# A lower bound from local energies: 8 electrons in 6 orbitals of formyl chloride

Formyl chloride (CHClO, SMILES O=CCl). It lies in the xy plane. Bond lengths in Å: O–C 1.18; C–H 1.10. We keep 8 electrons in 6 atom-centred combinations of RHF/6-31G orbitals, and freeze the other 24. They are 1 = pz(O), 2 = pz(C), 3 = p(O), 4 = sp(C→H), 5 = s(H), 6 = pz(Cl). Only the Coulomb integrals (pp|qq) and the larger exchange integrals (pq|pq) are kept, and the mean field of the others is included in h. Off-diagonal elements of h that are smaller than 30 millihartree are dropped.

H = Σ h_pq E_pq + ½ Σ (pq|rs) (E_pq E_rs − δ_qr E_ps), where E_pq = a†_p↑ a_q↑ + a†_p↓ a_q↓. It is defined by these rounded integrals, in units of 5 millihartree, with h_pq = h_qp and (pq|rs) = (qp|rs) = (rs|pq). Any others are zero.
h11 = −701, h22 = −634, h33 = −703, h44 = −666, h55 = −492, h66 = −470, h12 = −35, h26 = −18, h34 = −25, h35 = 9, h45 = −83
(11|11) = 166, (11|22) = 75, (11|33) = 143, (11|44) = 69, (11|55) = 48, (11|66) = 39, (22|22) = 129, (22|33) = 74, (22|44) = 128, (22|55) = 76, (22|66) = 54, (33|33) = 152, (33|44) = 71, (33|55) = 50, (33|66) = 41, (44|44) = 168, (44|55) = 100, (44|66) = 53, (55|55) = 161, (55|66) = 42, (66|66) = 107
(13|13) = 8, (24|24) = 16

Proved bounds are rounded outwards, and the gaps between them come from the printed numbers. Means, estimates and other approximate numbers below are rounded one at a time, so a list of them can miss its exact total in the last digit, and one that shows as zero may just be small. The bounds and gains that are used to compare choices come from unrounded coefficients, so a proof with rounded ones can differ from them. Choices that are combined are tuned again together, so their gains do not simply add.

The aim is to bound the lowest energy E with four up and four down electrons from below, using only a guess at the sizes of the ground state's amplitudes.

## A trial state

For an upper bound use a Gutzwiller state ψ. Start from the determinant with these molecular orbitals, given as unnormalized combinations of orbitals 1 to 6:
two electrons in each of (2, 1, 0, 0, 0, 0), (0, 0, 20, 1, −2, 0), (0, 0, 0, 10, 9, 0) and (−1, 1, 0, 0, 0, 10)
Expand it in occupations of the original orbitals, and multiply each term by g_p for every doubly occupied p, with g = (0.45, 0.9, 0.75, 0.95, 0.75, 0.65).
Let z1 be the number of electrons in orbital 1 minus one, m1 its up electrons minus its down electrons, and so on. Summing exactly over the determinants of ψ gives, after rounding,
⟨z⟩ ≈ (0.22, −0.16, 0.97, 0.20, −0.17, 0.95)
⟨z²⟩ ≈ (0.35, 0.35, 0.97, 0.45, 0.44, 0.95)
The off-diagonal elements of h contribute −240.206 to its energy and the rest of H −2839.798, both rounded up, so E ≤ −3080.00.

## One square for each pair of determinants

Choose any positive number u_I for each determinant I. If H connects I and J by the element t, take the vector v = u_J |I⟩ ± u_I |J⟩, with the sign of t. The nonnegative operator |t| v v†/(u_I u_J) has that same element, and has |t| u_J/u_I and |t| u_I/u_J on its diagonal. Subtracting one of these for every such pair leaves a diagonal operator, with the values
e_I = H_II − Σ_J |H_IJ| u_J/u_I, summed over J ≠ I.
So E is at least the lowest of these local energies, which is Barta's inequality. The off-diagonal elements of H are the h_pq, for an electron that moves between p and q, and the exchange integrals (pq|pq), for two opposite spins that change places or a pair that moves. Measure the local energies from −2892, the lowest H_II, and write a determinant by what each orbital holds.

Taking every u = 1 gives Gershgorin's bound.

The lowest local energies are those of these determinants, and of any with the same sum:
|↑↓2↓↑2⟩: 0 − 2·83 − 2·35 − 25 − 18 − 9 = −288
|2↑↓↑↓2⟩: 9 − 2·83 − 2·25 − 35 − 18 = −260
|↑↓2↑↓2⟩: 16 − 2·83 − 2·35 − 25 − 18 − 16 − 9 = −288
So E ≥ −2892 − 288 = −3180. The mean local energy, weighted by u², is about −15.63.
That mean is the energy of u itself when the signs are ignored, so no choice of u can give a bound above it.

## Improving the guess

Raising u for a determinant raises its own local energy and lowers its neighbours'. So u should grow where the local energy is lowest. Take u to be a product of factors g^f, like a Jastrow factor, where each f is a simple function of the occupations. These are the families to try:
- each orbital's charge: z1, z2, z3, z4, z5, z6
- Gutzwiller factors: z1², z2², z3², z4², z5², z6²
- spins across the strong hops: m1 m2, m3 m4, m4 m5
- charges across the strong hops: z1 z2, z3 z4, z4 z5
- both ends of a strong hop charged: z1² z2², z3² z4², z4² z5²
- other pairs of charges: z1 z3, z1 z4, z2 z3, z2 z4, z2 z5, z2 z6
- other coupled spins: m1 m3, m2 m4, m2 m6, m3 m5
A family is promising if it accounts for much of the variation in the local energy. So each round shows the share of its variance, weighted by u², that a least-squares fit gains from the family. But the bound depends only on the lowest local energies, so a family helps only if it tells those determinants from their neighbours. The last column is the lowest local energy with that family added, when all the g are tuned to make it highest (computed, not proved). We take the best by that column, for up to four rounds. After each choice we tune the g with a preference for values near 1, round them, and then adjust them in steps of 0.01 to raise the bound. That preference, as well as the rounding, can leave the bound below the value in the table.

## Round 1

| family | share of the variance | lowest local energy |
| --- | --- | --- |
| each orbital's charge | 68% | −255.7 |
| Gutzwiller factors | 25% | −239.8 |
| spins across the strong hops | 14% | −268.9 |
| charges across the strong hops | 43% | −261.3 |
| both ends of a strong hop charged | 13% | −272.2 |
| other pairs of charges | 21% | −276.9 |
| other coupled spins | 1% | −282.1 |

Take Gutzwiller factors. Tuning, rounding and adjusting the g gives
u = 1.23^(z1²) · 0.81^(z2²) · 1.71^(z3²) · 0.86^(z4²) · 1.04^(z5²) · 4.02^(z6²)

The lowest local energies are those of these determinants, and of any with the same sum, where the ratios are shown rounded:
|↑↓2↑↓2⟩: 16 − 166·0.894400 − 70·0.996300 − 16·1.000000 − 25·0.502924 − 9·0.608187 − 18·0.201493 ≈ −239.89
|202202⟩: 53 − 166·1.118 − 70·1.004 − 16·1.000 − 36·0.307 − 18·0.562 ≈ −240.04
|↑22↑↓↓⟩: 69 − 166·0.8944 − 18·4.9630 − 35·1.5185 − 25·0.5029 − 9·0.6082 ≈ −240.00
So E ≥ −2892 − 240.04 = −3132.04. The mean local energy, weighted by u², is about −8.91.

## Round 2

| family | share of the variance | lowest local energy |
| --- | --- | --- |
| each orbital's charge | 52% | −219.9 |
| spins across the strong hops | 5% | −236.5 |
| charges across the strong hops | 43% | −219.9 |
| both ends of a strong hop charged | 2% | −236.5 |
| other pairs of charges | 13% | −219.6 |
| other coupled spins | 1% | −237.2 |

Take other pairs of charges. Tuning, rounding and adjusting the g gives
u = 1.03^(z1²) · 0.66^(z2²) · 1.53^(z3²) · 0.77^(z4²) · 1.16^(z5²) · 2.56^(z6²) · 0.81^(z1 z3) · 1.06^(z1 z4) · 0.94^(z2 z3) · 0.88^(z2 z4) · 0.94^(z2 z5) · 0.69^(z2 z6)

The lowest local energies are those of these determinants, and of any with the same sum, where the ratios are shown rounded:
|↑↓2↓↑2⟩: 0 − 166·0.8932 − 35·0.8490 − 35·0.5443 − 25·0.5033 − 9·0.7582 − 18·0.2423 ≈ −220.80
|↑↓2↑↓2⟩: 16 − 166·0.8932 − 35·0.8490 − 35·0.5443 − 16·1.0000 − 25·0.5033 − 9·0.7582 − 18·0.2423 ≈ −220.80
|2↑2↑↓↓⟩: 67 − 83·0.9468 − 83·0.8426 − 18·2.6050 − 18·2.3018 − 35·0.7436 − 25·0.6586 − 9·0.9360 ≈ −220.76
So E ≥ −2892 − 220.81 = −3112.81. The mean local energy, weighted by u², is about −2.47.

## Round 3

| family | share of the variance | lowest local energy |
| --- | --- | --- |
| each orbital's charge | 46% | −197.1 |
| spins across the strong hops | 4% | −215.1 |
| charges across the strong hops | 45% | −202.7 |
| both ends of a strong hop charged | 0% | −213.1 |
| other coupled spins | 2% | −216.8 |

Take each orbital's charge. Tuning, rounding and adjusting the g gives
u = 0.62^(z1²) · 1.02^(z2²) · 0.88^(z3²) · 0.98^(z4²) · 0.84^(z5²) · 0.94^(z6²) · 0.34^(z1 z3) · 0.95^(z1 z4) · 0.93^(z2 z3) · 1.77^(z2 z4) · 1.99^(z2 z5) · 1.11^(z2 z6) · 1.7^(z1) · 0.42^(z2) · 2.84^(z3) · 0.63^(z4) · 0.52^(z5) · 1.55^(z6)

The lowest local energies are those of these determinants, and of any with the same sum, where the ratios are shown rounded:
|20↑2↓2⟩: 40 − 25·2.7573 − 70·0.8079 − 83·0.6624 − 9·2.9371 − 36·0.5552 − 16·0.6068 − 9·0.1860 ≈ −198.27
|↑2202↓⟩: 142 − 166·1.3090 − 18·3.2527 − 35·0.8421 − 50·0.4896 − 16·0.6569 ≈ −198.31
|202022⟩: 182 − 166·1.57194 − 70·1.26689 − 50·0.37763 − 36·0.32800 ≈ −198.31
So E ≥ −2892 − 198.32 = −3090.32. The mean local energy, weighted by u², is about −120.01.

## Round 4

| family | share of the variance | lowest local energy |
| --- | --- | --- |
| spins across the strong hops | 33% | −195.0 |
| charges across the strong hops | 12% | −194.9 |
| both ends of a strong hop charged | 6% | −194.9 |
| other coupled spins | 9% | −196.1 |

Take both ends of a strong hop charged. Tuning, rounding and adjusting the g gives
u = 0.71^(z1²) · 0.86^(z2²) · 0.94^(z3²) · 0.71^(z4²) · 0.62^(z5²) · 1.14^(z6²) · 0.6^(z1 z3) · 0.96^(z1 z4) · 1.29^(z2 z3) · 1.37^(z2 z4) · 1.54^(z2 z5) · 0.86^(z2 z6) · 1.1^(z1) · 0.45^(z2) · 2.5^(z3) · 0.72^(z4) · 0.6^(z5) · 1.88^(z6) · 1.06^(z1² z2²) · 0.95^(z3² z4²) · 1.96^(z4² z5²)

The lowest local energies are those of these determinants, and of any with the same sum, where the ratios are shown rounded:
|↑↓2↓↑2⟩: 0 − 83·0.9836 − 83·0.6830 − 35·0.8557 − 35·0.4896 − 25·0.2175 − 18·0.2329 − 9·0.1583 ≈ −196.47
|↑↓2↑↓2⟩: 16 − 83·0.9836 − 83·0.6830 − 35·0.8557 − 35·0.4896 − 16·1.0000 − 25·0.2175 − 18·0.2329 − 9·0.1583 ≈ −196.47
|20↑↓22⟩: 122 − 83·1.48293 − 25·2.86407 − 70·0.83710 − 9·4.52488 − 25·0.53920 − 36·0.30505 ≈ −196.47
So E ≥ −2892 − 196.47 = −3088.47. The mean local energy, weighted by u², is about −131.89.

## Where the slack is

The bound is about 8.47 below the upper bound. In ψ the squares account for 4.75 of that, and local energies above the lowest for 3.71. Rounding accounts for the remaining 0.01. A perfect u would give about −3081.26 (computed, not proved), which is the lowest energy if every off-diagonal element of H is made negative. The rest of the way to E is the price of ignoring the signs, which can't all be favourable around every loop of moves.

## Result

So −3088.47 ≤ E ≤ −3080.00 is proved for this Hamiltonian. The window is 8.47 wide (about 42 millihartree). Diagonalizing in floating point gives E ≈ −3081.23, which isn't part of the proof.

# The same method for 8 electrons in 6 orbitals of formyl chloride with its C–H bond stretched to 1.25 Å

Formyl chloride (CHClO, SMILES O=CCl), with its C–H bond stretched from 1.10 to 1.25 Å. It lies in the xy plane. Bond lengths in Å: O–C 1.18. We keep 8 electrons in 6 atom-centred combinations of RHF/6-31G orbitals, and freeze the other 24. They are 1 = pz(O), 2 = pz(C), 3 = p(O), 4 = sp(C→H), 5 = s(H), 6 = pz(Cl). Only the Coulomb integrals (pp|qq) and the larger exchange integrals (pq|pq) are kept, and the mean field of the others is included in h. Off-diagonal elements of h that are smaller than 30 millihartree are dropped.

H = Σ h_pq E_pq + ½ Σ (pq|rs) (E_pq E_rs − δ_qr E_ps), where E_pq = a†_p↑ a_q↑ + a†_p↓ a_q↓. It is defined by these rounded integrals, in units of 5 millihartree, with h_pq = h_qp and (pq|rs) = (qp|rs) = (rs|pq). Any others are zero.
h11 = −698, h22 = −626, h33 = −700, h44 = −654, h55 = −477, h66 = −469, h12 = −35, h26 = −18, h34 = −24, h35 = 8, h45 = −66
(11|11) = 166, (11|22) = 75, (11|33) = 143, (11|44) = 68, (11|55) = 46, (11|66) = 39, (22|22) = 130, (22|33) = 74, (22|44) = 125, (22|55) = 71, (22|66) = 54, (33|33) = 152, (33|44) = 70, (33|55) = 47, (33|66) = 41, (44|44) = 162, (44|55) = 92, (44|66) = 53, (55|55) = 153, (55|66) = 40, (66|66) = 107
(13|13) = 8, (24|24) = 16

The aim is to bound the lowest energy E with four up and four down electrons from below, using only a guess at the sizes of the ground state's amplitudes.

## A trial state

For an upper bound use a Gutzwiller state ψ. Start from the determinant with these molecular orbitals, given as unnormalized combinations of orbitals 1 to 6:
two electrons in each of (2, 1, 0, 0, 0, 0), (0, 0, 20, 1, −2, 0), (0, 0, 1, 20, 19, 0) and (−1, 1, 0, 0, 0, 10)
Expand it in occupations of the original orbitals, and multiply each term by g_p for every doubly occupied p, with g = (0.45, 0.9, 0.7, 0.9, 0.7, 0.65).
Summing exactly over the determinants of ψ gives, after rounding,
⟨z⟩ ≈ (0.22, −0.16, 0.96, 0.15, −0.11, 0.95)
⟨z²⟩ ≈ (0.35, 0.35, 0.96, 0.41, 0.40, 0.95)
The off-diagonal elements of h contribute −207.01 to its energy and the rest of H −2823.44, both rounded up, so E ≤ −3030.45.

## One square for each pair of determinants

The off-diagonal elements of H are the h_pq, for an electron that moves between p and q, and the exchange integrals (pq|pq), for two opposite spins that change places or a pair that moves. Measure the local energies from −2877, the lowest H_II, and write a determinant by what each orbital holds.

Taking every u = 1 gives Gershgorin's bound.

The lowest local energies are those of these determinants, and of any with the same sum:
|↑↓2↓↑2⟩: 0 − 2·66 − 2·35 − 24 − 18 − 8 = −252
|2↑↓↑↓2⟩: 10 − 2·66 − 2·24 − 35 − 18 = −223
|↑↓2↑↓2⟩: 16 − 2·66 − 2·35 − 24 − 18 − 16 − 8 = −252
So E ≥ −2877 − 252 = −3129. The mean local energy, weighted by u², is about −2.36.

## Improving the guess

Take u to be a product of factors g^f, like a Jastrow factor, where each f is a simple function of the occupations. These are the families to try:
- each orbital's charge: z1, z2, z3, z4, z5, z6
- Gutzwiller factors: z1², z2², z3², z4², z5², z6²
- spins across the strong hops: m1 m2, m3 m4, m4 m5
- charges across the strong hops: z1 z2, z3 z4, z4 z5
- both ends of a strong hop charged: z1² z2², z3² z4², z4² z5²
- other pairs of charges: z1 z3, z1 z4, z2 z3, z2 z4, z2 z5, z2 z6
- other coupled spins: m1 m3, m2 m4, m2 m6, m3 m5
The last column is the lowest local energy with that family added, when all the g are tuned to make it highest (computed, not proved).

## Round 1

| family | share of the variance | lowest local energy |
| --- | --- | --- |
| each orbital's charge | 66% | −220.0 |
| Gutzwiller factors | 26% | −202.0 |
| spins across the strong hops | 13% | −228.2 |
| charges across the strong hops | 37% | −225.0 |
| both ends of a strong hop charged | 14% | −233.0 |
| other pairs of charges | 22% | −240.7 |
| other coupled spins | 1% | −245.3 |

Take Gutzwiller factors. Tuning, rounding and adjusting the g gives
u = 1.2^(z1²) · 0.84^(z2²) · 1.72^(z3²) · 0.89^(z4²) · 0.94^(z5²) · 3.88^(z6²)

The lowest local energies are those of these determinants, and of any with the same sum, where the ratios are shown rounded:
|2↑↓↑↓2⟩: 10 − 132·0.8366 − 48·1.5308 − 35·0.7000 − 18·0.2165 ≈ −202.31
|20↑2↓2⟩: 36 − 66·1.05618 − 70·0.99206 − 24·1.93258 − 16·1.61680 − 16·1.00000 − 36·0.30682 ≈ −202.45
|↑2202↓⟩: 136 − 132·1.1953 − 18·4.6190 − 35·1.4286 − 48·0.6533 − 16·1.0000 ≈ −202.28
So E ≥ −2877 − 202.45 = −3079.45. The mean local energy, weighted by u², is about 1.92.

## Round 2

| family | share of the variance | lowest local energy |
| --- | --- | --- |
| each orbital's charge | 52% | −184.0 |
| spins across the strong hops | 4% | −200.1 |
| charges across the strong hops | 40% | −184.2 |
| both ends of a strong hop charged | 2% | −200.1 |
| other pairs of charges | 16% | −180.5 |
| other coupled spins | 1% | −200.1 |

Take other pairs of charges. Tuning, rounding and adjusting the g gives
u = 1.03^(z1²) · 0.66^(z2²) · 1.55^(z3²) · 0.78^(z4²) · 1.07^(z5²) · 2.63^(z6²) · 0.8^(z1 z3) · 1.06^(z1 z4) · 0.93^(z2 z3) · 0.85^(z2 z4) · 0.92^(z2 z5) · 0.7^(z2 z6)

The lowest local energies are those of these determinants, and of any with the same sum, where the ratios are shown rounded:
|2↑↓↑↓2⟩: 10 − 66·0.885 − 66·0.787 − 24·1.602 − 24·0.912 − 35·0.449 − 18·0.251 ≈ −180.92
|↑↓2202⟩: 41 − 132·1.1982 − 35·0.9584 − 35·0.4822 − 16·0.6030 − 18·0.2156 ≈ −181.11
|↑2220↓⟩: 137 − 132·1.29685 − 18·4.63765 − 35·1.54019 − 16·0.59647 ≈ −181.11
So E ≥ −2877 − 181.12 = −3058.12. The mean local energy, weighted by u², is about 1.78.

## Round 3

| family | share of the variance | lowest local energy |
| --- | --- | --- |
| each orbital's charge | 48% | −162.3 |
| spins across the strong hops | 4% | −176.9 |
| charges across the strong hops | 46% | −167.1 |
| both ends of a strong hop charged | 0% | −175.6 |
| other coupled spins | 2% | −177.4 |

Take each orbital's charge. Tuning, rounding and adjusting the g gives
u = 0.64^(z1²) · 0.99^(z2²) · 0.89^(z3²) · 0.98^(z4²) · 0.8^(z5²) · 0.97^(z6²) · 0.39^(z1 z3) · 0.96^(z1 z4) · 0.95^(z2 z3) · 1.5^(z2 z4) · 1.71^(z2 z5) · 1.05^(z2 z6) · 1.48^(z1) · 0.43^(z2) · 2.72^(z3) · 0.65^(z4) · 0.56^(z5) · 1.62^(z6)

The lowest local energies are those of these determinants, and of any with the same sum, where the ratios are shown rounded:
|↑↓2↓↑2⟩: 0 − 66·0.91000 − 66·0.67545 − 35·0.85263 − 35·0.47084 − 24·0.26314 − 18·0.25736 − 8·0.18506 ≈ −163.39
|↑↓2↑↓2⟩: 16 − 66·0.91000 − 66·0.67545 − 35·0.85263 − 35·0.47084 − 16·1.00000 − 24·0.26314 − 18·0.25736 − 8·0.18506 ≈ −163.39
|202202⟩: 62 − 132·1.0041 − 70·1.0717 − 36·0.2419 − 16·0.4119 − 16·0.1616 ≈ −163.44
So E ≥ −2877 − 163.45 = −3040.45. The mean local energy, weighted by u², is about −95.43.

## Round 4

| family | share of the variance | lowest local energy |
| --- | --- | --- |
| spins across the strong hops | 31% | −161.1 |
| charges across the strong hops | 11% | −160.7 |
| both ends of a strong hop charged | 4% | −161.0 |
| other coupled spins | 9% | −161.7 |

Take charges across the strong hops. Tuning, rounding and adjusting the g gives
u = 0.73^(z1²) · 0.71^(z2²) · 1.14^(z3²) · 0.7^(z4²) · 0.63^(z5²) · 1.15^(z6²) · 0.64^(z1 z3) · 0.95^(z1 z4) · 0.98^(z2 z3) · 0.97^(z2 z4) · 1.1^(z2 z5) · 0.69^(z2 z6) · 0.94^(z1) · 0.65^(z2) · 1.97^(z3) · 0.79^(z4) · 0.61^(z5) · 1.72^(z6) · 0.81^(z1 z2) · 0.91^(z3 z4) · 0.57^(z4 z5)

The lowest local energies are those of these determinants, and of any with the same sum, where the ratios are shown rounded:
|↑↓2↓↑2⟩: 0 − 66·0.9118 − 66·0.6565 − 35·0.8758 − 35·0.4675 − 24·0.2462 − 18·0.2287 − 8·0.1711 ≈ −161.92
|2↑↓↑↓2⟩: 10 − 66·0.9519 − 66·0.6288 − 24·1.4732 − 35·0.4641 − 24·0.5220 − 18·0.1890 ≈ −161.86
|↑↓2↑↓2⟩: 16 − 66·0.9118 − 66·0.6565 − 35·0.8758 − 35·0.4675 − 16·1.0000 − 24·0.2462 − 18·0.2287 − 8·0.1711 ≈ −161.92
So E ≥ −2877 − 161.92 = −3038.92. The mean local energy, weighted by u², is about −105.36.

## Where the slack is

The bound is about 8.47 below the upper bound. In ψ the squares account for 4.73 of that, and local energies above the lowest for 3.74. A perfect u would give about −3032.05 (computed, not proved), which is the lowest energy if every off-diagonal element of H is made negative. The rest of the way to E is the price of ignoring the signs, which can't all be favourable around every loop of moves.

## Result

So −3038.92 ≤ E ≤ −3030.45 is proved for this Hamiltonian. The window is 8.47 wide (about 42 millihartree). Diagonalizing in floating point gives E ≈ −3032.01, which isn't part of the proof.

# The same method for 8 electrons in 6 orbitals of formyl chloride with its C–H bond stretched to 1.50 Å

Formyl chloride (CHClO, SMILES O=CCl), with its C–H bond stretched from 1.10 to 1.50 Å. It lies in the xy plane. Bond lengths in Å: O–C 1.18. We keep 8 electrons in 6 atom-centred combinations of RHF/6-31G orbitals, and freeze the other 24. They are 1 = pz(O), 2 = pz(C), 3 = p(O), 4 = sp(C→H), 5 = s(H), 6 = pz(Cl). Only the Coulomb integrals (pp|qq) and the larger exchange integrals (pq|pq) are kept, and the mean field of the others is included in h. Off-diagonal elements of h that are smaller than 30 millihartree are dropped.

H = Σ h_pq E_pq + ½ Σ (pq|rs) (E_pq E_rs − δ_qr E_ps), where E_pq = a†_p↑ a_q↑ + a†_p↓ a_q↓. It is defined by these rounded integrals, in units of 5 millihartree, with h_pq = h_qp and (pq|rs) = (qp|rs) = (rs|pq). Any others are zero.
h11 = −694, h22 = −616, h33 = −696, h44 = −636, h55 = −453, h66 = −468, h12 = −35, h26 = −18, h34 = −23, h35 = 7, h45 = −46
(11|11) = 166, (11|22) = 75, (11|33) = 143, (11|44) = 67, (11|55) = 43, (11|66) = 39, (22|22) = 130, (22|33) = 74, (22|44) = 122, (22|55) = 64, (22|66) = 54, (33|33) = 152, (33|44) = 69, (33|55) = 44, (33|66) = 41, (44|44) = 153, (44|55) = 81, (44|66) = 52, (55|55) = 140, (55|66) = 39, (66|66) = 107
(13|13) = 8, (24|24) = 15

The aim is to bound the lowest energy E with four up and four down electrons from below, using only a guess at the sizes of the ground state's amplitudes.

## A trial state

For an upper bound use a Gutzwiller state ψ. Start from the determinant with these molecular orbitals, given as unnormalized combinations of orbitals 1 to 6:
two electrons in each of (25, 12, 0, 0, 0, 0), (0, 0, 50, 4, −7, 0), (0, 0, 1, 25, 25, 0) and (−2, 3, 0, 0, 0, 25)
Expand it in occupations of the original orbitals, and multiply each term by g_p for every doubly occupied p, with g = (0.45, 0.9, 0.7, 0.9, 0.6, 0.65).
Summing exactly over the determinants of ψ gives, after rounding,
⟨z⟩ ≈ (0.24, −0.18, 0.93, 0.17, −0.11, 0.94)
⟨z²⟩ ≈ (0.36, 0.36, 0.93, 0.39, 0.36, 0.94)
The off-diagonal elements of h contribute −169.26 to its energy and the rest of H −2793.53, both rounded up, so E ≤ −2962.79.

## One square for each pair of determinants

The off-diagonal elements of H are the h_pq, for an electron that moves between p and q, and the exchange integrals (pq|pq), for two opposite spins that change places or a pair that moves. Measure the local energies from −2847, the lowest H_II, and write a determinant by what each orbital holds.

Taking every u = 1 gives Gershgorin's bound.

The lowest local energies are those of these determinants, and of any with the same sum:
|↑↓2↓↑2⟩: 0 − 2·46 − 2·35 − 23 − 18 − 7 = −210
|2↑↓↑↓2⟩: 10 − 2·46 − 2·23 − 35 − 18 = −181
|↑↓2↑↓2⟩: 15 − 2·46 − 2·35 − 23 − 18 − 15 − 7 = −210
So E ≥ −2847 − 210 = −3057. The mean local energy, weighted by u², is about 11.39.

## Improving the guess

Take u to be a product of factors g^f, like a Jastrow factor, where each f is a simple function of the occupations. These are the families to try:
- each orbital's charge: z1, z2, z3, z4, z5, z6
- Gutzwiller factors: z1², z2², z3², z4², z5², z6²
- spins across the strong hops: m1 m2, m2 m6, m3 m4, m4 m5
- charges across the strong hops: z1 z2, z2 z6, z3 z4, z4 z5
- both ends of a strong hop charged: z1² z2², z2² z6², z3² z4², z4² z5²
- other pairs of charges: z1 z3, z1 z4, z2 z3, z2 z4, z2 z5, z4 z6
- other coupled spins: m1 m3, m2 m4, m3 m5
The last column is the lowest local energy with that family added, when all the g are tuned to make it highest (computed, not proved).

## Round 1

| family | share of the variance | lowest local energy |
| --- | --- | --- |
| each orbital's charge | 64% | −178.7 |
| Gutzwiller factors | 27% | −162.6 |
| spins across the strong hops | 11% | −176.3 |
| charges across the strong hops | 29% | −181.7 |
| both ends of a strong hop charged | 16% | −190.3 |
| other pairs of charges | 25% | −196.2 |
| other coupled spins | 1% | −204.2 |

Take Gutzwiller factors. Tuning, rounding and adjusting the g gives
u = 1.18^(z1²) · 0.82^(z2²) · 1.56^(z3²) · 0.99^(z4²) · 0.8^(z5²) · 3.53^(z6²)

The lowest local energies are those of these determinants, and of any with the same sum, where the ratios are shown rounded:
|↑↓2↓↑2⟩: 0 − 92·0.7920 − 70·0.9676 − 23·0.6346 − 18·0.2323 − 7·0.5128 ≈ −162.96
|↑↓2↑↓2⟩: 15 − 92·0.7920 − 70·0.9676 − 15·1.0000 − 23·0.6346 − 18·0.2323 − 7·0.5128 ≈ −162.96
|↑2202↓⟩: 126 − 92·1.2626 − 18·4.3049 − 35·1.4390 − 46·0.6475 − 15·1.0000 ≈ −162.80
So E ≥ −2847 − 162.97 = −3009.97. The mean local energy, weighted by u², is about 12.53.

## Round 2

| family | share of the variance | lowest local energy |
| --- | --- | --- |
| each orbital's charge | 52% | −145.6 |
| spins across the strong hops | 4% | −162.6 |
| charges across the strong hops | 34% | −141.8 |
| both ends of a strong hop charged | 2% | −162.6 |
| other pairs of charges | 20% | −143.7 |
| other coupled spins | 1% | −162.6 |

Take charges across the strong hops. Tuning, rounding and adjusting the g gives
u = 0.7^(z1²) · 0.62^(z2²) · 1.59^(z3²) · 0.87^(z4²) · 0.59^(z5²) · 1.89^(z6²) · 0.6^(z1 z2) · 0.69^(z2 z6) · 1.09^(z3 z4) · 0.71^(z4 z5)

The lowest local energies are those of these determinants, and of any with the same sum, where the ratios are shown rounded:
|↑↓2↓↑2⟩: 0 − 35·1.0483 − 46·0.7880 − 46·0.6633 − 35·0.4991 − 23·0.5472 − 18·0.3280 − 7·0.3711 ≈ −142.01
|↑↓2↑↓2⟩: 15 − 35·1.0483 − 46·0.7880 − 46·0.6633 − 35·0.4991 − 15·1.0000 − 23·0.5472 − 18·0.3280 − 7·0.3711 ≈ −142.01
|202202⟩: 65 − 92·1.2690 − 70·0.9539 − 36·0.3533 − 14·0.6944 − 15·0.0727 ≈ −142.05
So E ≥ −2847 − 142.06 = −2989.06. The mean local energy, weighted by u², is about −38.87.

## Round 3

| family | share of the variance | lowest local energy |
| --- | --- | --- |
| each orbital's charge | 24% | −138.9 |
| spins across the strong hops | 9% | −141.8 |
| both ends of a strong hop charged | 1% | −141.8 |
| other pairs of charges | 24% | −128.8 |
| other coupled spins | 2% | −141.8 |

Take other pairs of charges. Tuning, rounding and adjusting the g gives
u = 0.93^(z1²) · 0.62^(z2²) · 1.88^(z3²) · 0.67^(z4²) · 0.53^(z5²) · 2.24^(z6²) · 0.88^(z1 z2) · 0.68^(z2 z6) · 1.1^(z3 z4) · 0.5^(z4 z5) · 0.86^(z1 z3) · 0.99^(z1 z4) · 0.92^(z2 z3) · 0.71^(z2 z4) · 0.8^(z2 z5) · 1.03^(z4 z6)

The lowest local energies are those of these determinants, and of any with the same sum, where the ratios are shown rounded:
|20↑2↓2⟩: 28 − 70·0.7443 − 23·1.8263 − 46·0.6885 − 7·1.6393 − 36·0.2970 − 15·0.3444 − 7·0.6056 ≈ −129.35
|2↑↓202⟩: 56 − 92·1.381 − 23·1.183 − 35·0.406 − 7·1.875 − 18·0.210 ≈ −129.38
|202202⟩: 65 − 92·1.11410 − 70·0.99527 − 36·0.34156 − 14·0.61002 − 15·0.09410 ≈ −129.41
So E ≥ −2847 − 129.42 = −2976.42. The mean local energy, weighted by u², is about −47.47.

## Round 4

| family | share of the variance | lowest local energy |
| --- | --- | --- |
| each orbital's charge | 11% | −124.0 |
| spins across the strong hops | 13% | −127.7 |
| both ends of a strong hop charged | 2% | −127.2 |
| other coupled spins | 3% | −128.1 |

Take each orbital's charge. Tuning, rounding and adjusting the g gives
u = 0.72^(z1²) · 0.69^(z2²) · 1.06^(z3²) · 0.77^(z4²) · 0.65^(z5²) · 1.09^(z6²) · 0.77^(z1 z2) · 0.68^(z2 z6) · 0.94^(z3 z4) · 0.72^(z4 z5) · 0.59^(z1 z3) · 0.99^(z1 z4) · 0.97^(z2 z3) · 1.01^(z2 z4) · 1.13^(z2 z5) · 1.06^(z4 z6) · 0.98^(z1) · 0.63^(z2) · 1.99^(z3) · 0.75^(z4) · 0.64^(z5) · 1.69^(z6)

The lowest local energies are those of these determinants, and of any with the same sum, where the ratios are shown rounded:
|↑↓2↑↓2⟩: 15 − 46·0.8117 − 35·0.8977 − 46·0.5953 − 35·0.4637 − 15·1.0000 − 23·0.2902 − 18·0.2289 − 7·0.1972 ≈ −124.55
|↑2202↓⟩: 126 − 92·1.4164 − 18·3.6837 − 35·0.8914 − 46·0.3254 − 15·0.5403 ≈ −124.89
|02↑2↓2⟩: 310 − 70·3.47536 − 23·5.55309 − 46·0.75271 − 7·4.06939 − 7·0.11666 ≈ −124.92
So E ≥ −2847 − 124.93 = −2971.93. The mean local energy, weighted by u², is about −74.95.

## Where the slack is

The bound is about 9.14 below the upper bound. In ψ the squares account for 5.01 of that, and local energies above the lowest for 4.12. Rounding accounts for the remaining 0.01. A perfect u would give about −2964.87 (computed, not proved), which is the lowest energy if every off-diagonal element of H is made negative. The rest of the way to E is the price of ignoring the signs, which can't all be favourable around every loop of moves.

## Result

So −2971.93 ≤ E ≤ −2962.79 is proved for this Hamiltonian. The window is 9.14 wide (about 46 millihartree). Diagonalizing in floating point gives E ≈ −2964.81, which isn't part of the proof.